The best shape of cluster for the Hubbard model with exchange on the simple cubic lattice at n = 1

Spin-½ electrons move on an infinite three-dimensional lattice. The bond vectors, in the lattice basis, are (1,0,0), (0,1,0), (0,0,1). Each site has six bonds.

  H = Σ_bonds [−t T_ij + J S_i·S_j] + Σ_sites (U/2) q_i²,

with T_ij = Σ_σ (c†_iσ c_jσ + h.c.), q_i = n_i − 1 and S_i the spin at i. Here t = 1, J = −1 and U = 3. There is n = 1 electron per site, and e is the ground-state energy per site.

Which of these clusters of six sites gives the highest lower bound on e? Sites are named by position, so 100 is the site at (1,0,0).
  (a) 001 002 010 101 110 111
  (b) 000 001 002 011 110 111
  (c) 010 011 012 021 101 111
  (d) 010 011 012 101 111 121
  (e) 001 010 011 012 021 111
  (f) 001 002 010 011 101 102
  (g) 000 001 010 011 100 111
  (h) 000 001 010 101 110 111
  (i) 000 001 010 011 100 101

Bounds are rounded outwards (lower ones down, upper ones up), and a tiny safety margin can shift even round values. Gaps come from the printed numbers.

Averaging a ground state over the lattice's symmetries keeps its energy and gives equivalent terms equal means. So if a cluster operator h has the same total coefficient, for each type of term, as one cell of H, then e = ⟨h⟩, which is at least the lowest level λ of h over all sectors of particle number and Sᶻ. Particle–hole symmetry makes a chemical potential unnecessary. A cluster's means refer to the lowest state of h, or to a mixture if there are several. A cell has three bonds, so with the sites numbered as listed, equal weights are:
cluster | bonds | shape | weight of a bond | of a site
(a) | 12 14 35 46 56 | path | 3/5 | 1/6
(b) | 12 23 24 46 56 | tree | 3/5 | 1/6
(c) | 12 23 24 26 56 | tree | 3/5 | 1/6
(d) | 12 23 25 45 56 | tree | 3/5 | 1/6
(e) | 13 23 34 35 36 | star | 3/5 | 1/6
(f) | 12 14 15 26 34 56 | 4-ring, two dangling sites | 1/2 | 1/6
(g) | 12 13 15 24 34 46 | 4-ring, two dangling sites | 1/2 | 1/6
(h) | 12 13 24 35 46 56 | 6-ring | 1/2 | 1/6
(i) | 12 13 15 24 26 34 56 | two 4-rings | 3/7 | 1/6

Upper bounds come from trial states. Uncorrelated sites, filled at random so as to minimize just the on-site terms, have energy 0. A Hartree–Fock state with no appreciable local spins and about equal densities on all sites gives e ≤ −1.1275. Separate rods holding 2/3 of the bonds, in matrix-product states of bond dimension 50, give e ≤ −0.8045. A gap is the distance from a lower bound to −1.1275, relative to the energy 1.1275 gained over the uncorrelated sites.

N lists the particle numbers in one optimal mixture, with uncertified probabilities.
cluster | equal weights | optimized weights | gap | N | seconds
(a) | −2.8837 | −2.7669 | 145% | 6 | 0.3
(b) | −2.6529 | −2.4097 | 114% | 4 (0.069), 5 (0.086), 6 (0.691), 7 (0.085), 8 (0.069) | 0.5
(c) | −2.5111 | −2.0950 | 86% | 4 (0.07), 5 (0.09), 6 (0.68), 7 (0.09), 8 (0.07) | 0.4
(d) | −2.5769 | −2.3868 | 112% | 6 | 0.2
(e) | −2.1546 | −1.8959 | 68% | 2 (0.018), 4 (0.018), 6 (0.928), 8 (0.018), 10 (0.018) | 0.2
(f) | −2.3947 | −2.1622 | 92% | 5 (0.08), 6 (0.84), 7 (0.08) | 0.5
(g) | −2.3081 | −2.1423 | 90% | 6 | 0.2
(h) | −2.7667 | −2.7667 | 145% | 6 | 0.1
(i) | −2.1909 | −2.0727 | 84% | 6 | 0.3

Cluster (e) is best either way. More bonds do not settle it: (i) has 7, against 5 in (e). Reweighting helps (c) most, by 0.4161.

The weights of (a) round to
  h = −0.51(T_12 + T_35)/2 − 1.5(T_14 + T_56)/2 − 0.99 T_46 − 0.52(S_1·S_2 + S_3·S_5)/2 − 1.5(S_1·S_4 + S_5·S_6)/2 − 0.98 S_4·S_6 + 0.51(q_1² + q_5²)/2 + 0.06(q_2² + q_3²)/2 + 0.93(q_4² + q_6²)/2.
With 0, 1, 2, … electrons the lowest levels are about 1.50, −0.32, −1.57, −2.18, −2.59, −2.70, −2.767, −2.70, −2.59, −2.18, −1.57, −0.32, 1.50. The proved minimum gives e ≥ −2.7670. A separate certificate, not shown, has less rounded coefficients, and its own minimum over all particle numbers gives −2.7669.

The weights of (i) round to
  h = −0.69 T_12 − 1.72(T_13 + T_15 + T_24 + T_26)/4 − 0.59(T_34 + T_56)/2 − 0.5 S_1·S_2 − 2.03(S_1·S_3 + S_1·S_5 + S_2·S_4 + S_2·S_6)/4 − 0.47(S_3·S_4 + S_5·S_6)/2 + 0.92(q_1² + q_2²)/2 + 0.58(q_3² + q_4² + q_5² + q_6²)/4.
The levels are about 1.50, 0.0009, −1.11, −1.52, −1.83, −2.045, −2.075, −2.045, −1.83, −1.52, −1.11, 0.0009, 1.50. The proved minimum gives e ≥ −2.0748. A separate certificate with less rounded coefficients gives −2.0727.

For (e), h is the sum over rows of the coefficient times the average of the operators.
operators | equal share | mean at equal shares (uncertified) | optimized coefficient, rounded
q_i², total 1.5:
  q_1², q_2², q_4², q_5², q_6² | 5/6 | 0.22 | −0.32
  q_3² | 1/6 | 0.50 | 1.82
The terms that leave no choice add −3(T_13 + T_23 + T_34 + T_35 + T_36)/5 − 3(S_1·S_3 + S_2·S_3 + S_3·S_4 + S_3·S_5 + S_3·S_6)/5.
The levels are about 1.50, −1.02, −1.896, −1.873, −1.896, −1.876, −1.896, −1.876, −1.896, −1.873, −1.896, −1.02, 1.50. The proved minimum gives e ≥ −1.8959. Equal weights let ⟨q_3²⟩ exceed ⟨q_1²⟩ by 0.28, and the optimum brings both to about 0.32.

The gap 0.7684 of (e) splits among the terms of H by the difference of their uncertified means:
term | coefficient per site | mean in the bound | in the best trial state | part of the gap
T_ij | −3 | 0.780 | 0.668 | 0.336
q_i² | 1.5 | 0.322 | 0.500 | 0.267
S_i·S_j | −3 | 0.013 | −0.042 | 0.165

Two shapes can share H, each adding its own λ. Pairing (e) with (a), (b), (c), (d), (f), (g), (h) or (i) gains nothing at this precision.

Result: −1.8959 ≤ e ≤ −1.1275, a gap of 68%. The lower bound comes from cluster (e), as worked above.

With U and J tripled, the optimized bounds become (a) −2.2501, (b) −2.2501, (c) −2.2501, (d) −2.2501, (e) −2.2501, (f) −2.2501, (g) −2.2501, (h) −2.2501 and (i) −2.2501, so now (a), (b), (c), (d), (e), (f), (g), (h) and (i) tie for best.